Barta's bound for the Heisenberg model on a 10-site fragment of the honeycomb lattice

For 10 spins 1/2, H = Σ Sᵢ·Sⱼ over 9 bonds: 1–2, 2–3, 3–5, 4–6, 5–6, 5–8, 6–9, 7–8, 7–10. Bound the lowest energy E with total Sᶻ = 0, and the step from E to the lowest energy with Sᶻ = 1.

Bounds are rounded outwards (lower ones down, upper ones up) unless marked “about”. Errors and the step's range come from the printed bounds.

Rotating the sublattice {1,3,6,8,10} by π about z (Marshall) makes every exchange element −1/2, so E ≥ min Hψ/ψ for any ψ > 0 on the 252 configurations with 5 spins down. By Lieb–Mattis the ground state has spin (5 − 5)/2 = 0, so E is its energy. If a counts antiparallel bonds, ψ = 1 has Hψ/ψ = 2.25 − a. As a is at most 9 and averages 9×2×5×5/(10×9) = 5, −6.75 ≤ E ≤ −2.750.

Take ψ = tᵃ with t = 1.37. Exchanging an antiparallel bond's spins adds −½t^(the change in a) to the diagonal energy. The worst configuration at each a:
a | configurations | down spins of the worst | Hψ/ψ
9 | 2 | {2,4,5,7,9} | −2.25 − ½(2t⁻¹ + 4t⁻² + 2t⁻³ + t⁻⁴) ≥ −4.577
8 | 4 | {1,3,6,7,8} | −1.75 − ½(t + 2t⁻¹ + 3t⁻² + t⁻³ + t⁻⁴) ≥ −4.301
7 | 34 | {1,3,5,6,7} | −1.25 − ½(t + 3 + 2t⁻¹ + t⁻²) ≥ −4.432
6 | 56 | {2,3,4,7,9} | −0.75 − ½(t³ + t + 3 + t⁻¹) ≥ −4.586
5 | 62 | {2,3,4,7,8} | −0.25 − ½(t² + 4t) ≥ −3.929
4 | 52 | {1,4,5,6,8} | 0.25 − ½(t³ + 2t² + t) ≥ −3.598
3 | 34 | {2,3,5,7,8} | 0.75 − ½(t⁴ + 2t) ≥ −2.382
2 | 8 | {1,2,3,5,8} | 1.25 − ½(t⁴ + t²) ≥ −1.450
So E ≥ −4.586. Raising t worsens the row a = 6, and lowering it a = 9. Numerically, those values of a hold 22% and 22% of the true state's weight.

For comparison, H is the sum of the stars of 1, 2 and 3 bonds around {1,3,6,8,10}, with the minima −(1 + 2)/4, −(2 + 2)/4 and −(3 + 2)/4, so E ≥ −2×0.75 − 2×1 − 1.25 = −4.75.

The eigenvector certifies −3.99937 ≤ E ≤ −3.99936. Barta's and Rayleigh's bounds, each optimized, with parameters counted after symmetry and errors relative to that upper end:
  tᵃ (1 parameter): −4.582 (15%) and −3.826 (4.3%)
  a factor per bond (5 parameters): −4.235 (5.9%) and −3.934 (1.6%)
  + pairs at distance 2 (11 parameters): −4.122 (3.1%) and −3.983 (0.41%)
  + all pairs (16 parameters): −4.064 (1.6%) and −3.9937 (0.14%)
Rayleigh's best t is about 1.689, and at its unrounded value Barta's bound is about −5.9.

With 4 spins down, such functions give [−3.989, −3.9099]. So by them alone the singlet–triplet gap lies between −3.989 + 3.9937 = 0.0047 and −3.9099 + 4.064 = 0.1541. That sector's eigenvector certifies [−3.91146, −3.91145], and the two eigenvectors narrow the difference to [0.0879, 0.08792].